A Jastrow factor for the transverse-field Ising model on an open chain of five sites

Each site has a spin ½ with Pauli matrices X, Y, Z, and a string is a product of these. Enclose the lowest eigenvalue E₀ of
  H = 2Z₁Z₂ + 2Z₂Z₃ + 2Z₃Z₄ + 2Z₄Z₅ − 3X₁ − 3X₂ − 3X₃ − 3X₄ − 3X₅

Bounds are rounded outwards (lower ones down, upper ones up). Percentages come from the rounded numbers as printed.

Call a bond broken if its ZZ term is positive, and let ψ be the product of a factor x for each broken bond. No off-diagonal element of H is positive, so the least value of Hψ/ψ is a lower bound (Barta). Flipping a spin multiplies ψ by x for each of its bonds that breaks, and by 1/x for each that heals. Divide the size of each ZZ coupling into shares for its first and second site. Then Hψ/ψ is a sum over sites of a field term, the coefficient of X times those factors, and a bond term, the shares of the broken bonds minus those of the others. Each site can be minimized separately. Take
bond | x | shares of its two sites
1–2 | 2/3 | 5/4, 3/4
2–3 | 3/4 | 5/4, 3/4
3–4 | 3/4 | 3/4, 5/4
4–5 | 2/3 | 3/4, 5/4
Each line names a site's bonds, and gives its field term plus its bond term for every pattern, in binary order with 1 for broken (00, 01, 10, 11 for two bonds):
  sites 1 (1–2) and 5 (4–5), x = (2/3), shares (5/4): −2 − 5/4, −9/2 + 5/4; least −13/4
  site 2 (1–2, 2–3), x = (2/3, 3/4), shares (3/4, 5/4): −3/2 − 2, −8/3 + 1/2, −27/8 − 1/2, −6 + 2; least −4
  site 3 (2–3, 3–4), x = (3/4, 3/4), shares (3/4, 3/4): −27/16 − 3/2, −3, −3, −16/3 + 3/2; least −23/6
  site 4 (3–4, 4–5), x = (3/4, 2/3), shares (5/4, 3/4): −3/2 − 2, −27/8 − 1/2, −8/3 + 1/2, −6 + 2; least −4
So E₀ ≥ −13/4 − 4 − 23/6 − 4 − 13/4 = −55/3 ≥ −18.3334.

For an upper bound, start from the state with X₁ = X₂ = X₃ = X₄ = X₅ = 1. With c = cos θ and s = sin θ, U = exp(iθG/2) has U†PU = cP + i·sPG if P anticommutes with G. Apply U in turn for
  G = Y₁Z₂, c₁ = 24/25, s₁ = −7/25
  G = Z₂Y₃, c₂ = 24/25, s₂ = −7/25
  G = Z₃Y₄, c₃ = 24/25, s₃ = −7/25
  G = Z₄Y₅, c₄ = 24/25, s₄ = −7/25
Only products of the fixed strings have nonzero means in the starting state, so ⟨Z₁Z₂⟩ = s₁ = −7/25, ⟨Z₂Z₃⟩ = s₂ = −7/25, ⟨Z₃Z₄⟩ = s₃ = −7/25, ⟨Z₄Z₅⟩ = s₄ = −7/25, ⟨X₁⟩ = c₁ = 24/25, ⟨X₂⟩ = c₁c₂ = 576/625, ⟨X₃⟩ = c₂c₃ = 576/625, ⟨X₄⟩ = c₃c₄ = 576/625, ⟨X₅⟩ = c₄ = 24/25. This gives ⟨H⟩ = 2·(−7/25) + 2·(−7/25) + 2·(−7/25) + 2·(−7/25) − 3·(24/25) − 3·(576/625) − 3·(576/625) − 3·(576/625) − 3·(24/25) = −16.2944.

Hence −18.3334 ≤ E₀ ≤ −16.2944, a gap of 13% of the trial energy's depth below the spectrum's mean (at 0). Numerically (uncertified) E₀ ≈ −16.3514, so the lower bound has 97% of the slack.